Forces and potentials from energy bounds for ¹Σ⁺ and ³Σ⁺ in LiHeH₂⁵⁺ (line, R = 0.8 bohr)

Two electrons move in the continuum around fixed nuclei: Li, He, H(1) and H(2) lie on a line in that order, with spacing R, where R = 0.8. In atomic units Ĥ = h₁ + h₂ + 1/r₁₂, with h = −∇²/2 − 3/r_Li − 2/r_He − 1/r_H(1) − 1/r_H(2). Energies omit the nuclear repulsion, 1/0.8 + 2/0.8 + 6/0.8 + 2/1.6 + 3/1.6 + 3/2.4 = 15.625. The point group is C∞v, of whose rotations about the z axis only multiples of 45° are used to sort the states. In each of the sectors ¹Σ⁺ (totally symmetric) and ³Σ⁺, the levels are E₀ ≤ E₁ ≤ …, with each multiplet counted once. What does an enclosure of E₀ prove about the exact state?

Bounds are rounded outwards (lower ones and ρ down, upper ones up), and the factor 2λ + 2c − s is rounded up. Relative widths come from the printed numbers.

Certified lower bounds on the levels of h include −8.440 (1σ), −5.888 (2σ), −3.910 (3σ) and −3.070 (4σ). Their sums bound the levels of Ĥ, as the repulsion is positive. Bazley's projection, 1/r₁₂ ≥ (Q r₁₂ Q)⁻¹ with Q spanned by the pairs of 38 orbitals, restores part of it:

sector | some low configurations without repulsion | Bazley's E₀ ≥ | Bazley's E₁ ≥
¹Σ⁺ | (1σ)² −16.880, 1σ 2σ −14.328, 1σ 3σ −12.350 | −15.357 | −13.032
³Σ⁺ | 1σ 2σ −14.328, 1σ 3σ −12.350, 1σ 4σ −11.510 | −13.441 | −11.681

A normalized ψ of K correlated Gaussians has λ = ⟨Ĥ⟩ and r = (Ĥ − λ)ψ. Even with half its kinetic energy, h is certified to stay above −13.8. So with T the electrons' kinetic energy and any s > 0, Ĥ + c ≥ (T + s)/2 for c = 27.6 + s/2. Given ρ ≤ E₁ and μ ≥ ⟨r|(Ĥ + c)⁻¹|r⟩, the weighted Temple inequality bounds λ − E₀ by ε = μ(ρ + c)/(ρ − λ). Where Bazley's bound on E₀ is closer, ε is the distance to that. The part χ of ψ orthogonal to the exact state lies above ρ and has ⟨χ|Ĥ − E₀|χ⟩ ≤ ε, so ‖χ‖² ≤ b = ε/(ρ − λ) and ⟨χ|T|χ⟩ ≤ τ = 2ε + (2λ + 2c − s)b. By hydrogen's inequality ⟨χ|1/r|χ⟩ ≤ ‖χ‖‖∇χ‖, its 1/r₁₂ is at most √(bτ), and its Σ1/r over both electrons twice that. For an operator A ≥ 0, √⟨A⟩ obeys the triangle inequality, so the exact mean lies between the two values (√⟨ψ|A|ψ⟩ ± √⟨χ|A|χ⟩)², once the larger is divided by 1 − b. Each step is rounded outwards, with μ covering the rounding of λ, and each ± has one more unit in its last digit for the rounding of the root before it.

¹Σ⁺ has ρ = −13.032, s = 5 and c = 30.1. Some smaller bases give:

K | λ | μ | ε | b | τ | √(T in ψ) ± √τ | exact T
32 | −15.2545 | 0.00596 | 0.0458 | 0.0207 | 0.603 | 2.736 ± 0.778 | [3.8, 12.7]
64 | −15.25657 | 0.000716 | 0.00550 | 0.00248 | 0.0723 | 2.737 ± 0.270 | [6.0, 9.1]
128 | −15.256828 | 6.31×10⁻⁵ | 0.000485 | 0.000218 | 0.00636 | 2.7366 ± 0.0799 | [7.05, 7.94]

At K = 256 (48 s), λ = −15.2568495 and μ = 5.45×10⁻⁶. Rounding up, ε = 0.0000419, b = 0.0000419/2.2248495 = 1.89×10⁻⁵, τ = 2·0.0000419 + 24.69·1.89×10⁻⁵ = 0.000551 and √(bτ) = 0.000103.

A | mean in ψ | its root ± √(bound in χ) | exact mean | relative width
T | 7.48887 | 2.7366 ± 0.0236 | [7.36, 7.62] | 3.5%
1/r₁₂ | 1.49413 | 1.2223 ± 0.0103 | [1.468, 1.520] | 3.5%
Σ1/r_Li | 4.79441 | 2.1896 ± 0.0145 | [4.73, 4.86] | 2.7%
Σ1/r_He | 3.58693 | 1.8939 ± 0.0145 | [3.53, 3.65] | 3.3%
Σ1/r_H(1) | 1.68715 | 1.2989 ± 0.0145 | [1.649, 1.726] | 4.6%
Σ1/r_H(2) | 0.99560 | 0.9978 ± 0.0145 | [0.966, 1.025] | 5.9%

³Σ⁺ has ρ = −11.681, s = 5 and c = 30.1. Some smaller bases give:

K | λ | μ | ε | b | τ | √(T in ψ) ± √τ | exact T
32 | −13.420 | 0.00961 | 0.021 | 0.0121 | 0.386 | 2.847 ± 0.623 | [4.9, 12.2]
64 | −13.4238 | 0.00133 | 0.0141 | 0.00810 | 0.258 | 2.847 ± 0.509 | [5.4, 11.4]
128 | −13.42432 | 0.000128 | 0.00136 | 0.000781 | 0.0249 | 2.847 ± 0.159 | [7.2, 9.1]

At K = 256 (47 s), λ = −13.424370 and μ = 1.40×10⁻⁵. Rounding up, ε = 0.000148, b = 0.000148/1.743370 = 8.49×10⁻⁵, τ = 2·0.000148 + 28.36·8.49×10⁻⁵ = 0.00271 and √(bτ) = 0.000480.

A | mean in ψ | its root ± √(bound in χ) | exact mean | relative width
T | 8.10368 | 2.8467 ± 0.0522 | [7.80, 8.41] | 7.5%
1/r₁₂ | 0.86795 | 0.9316 ± 0.0221 | [0.827, 0.910] | 9.6%
Σ1/r_Li | 4.04776 | 2.0119 ± 0.0311 | [3.92, 4.18] | 6.4%
Σ1/r_He | 3.37988 | 1.8384 ± 0.0311 | [3.26, 3.50] | 7.1%
Σ1/r_H(1) | 2.23829 | 1.4961 ± 0.0311 | [2.14, 2.34] | 8.9%
Σ1/r_H(2) | 1.25465 | 1.1201 ± 0.0311 | [1.18, 1.33] | 12%

The total energy E is E₀ ∈ [λ − ε, λ] plus the centres' own 15.625. The virial theorem gives the force on a uniform stretch, −R dE/dR = E + ⟨T⟩:

state | E | E + ⟨T⟩ | dE/dR | the frame tends to
¹Σ⁺ | [0.3681, 0.3682] | [7.7281, 7.9882] | [−9.99, −9.66] | expand
³Σ⁺ | [2.2004, 2.2007] | [10.0004, 10.6107] | [−13.27, −12.50] | expand

The exact means are ordered as follows.
T: ¹Σ⁺ < ³Σ⁺
1/r₁₂: ³Σ⁺ < ¹Σ⁺
Σ1/r_Li: ³Σ⁺ < ¹Σ⁺
Σ1/r_He: ³Σ⁺ < ¹Σ⁺
Σ1/r_H(1): ¹Σ⁺ < ³Σ⁺
Σ1/r_H(2): ¹Σ⁺ < ³Σ⁺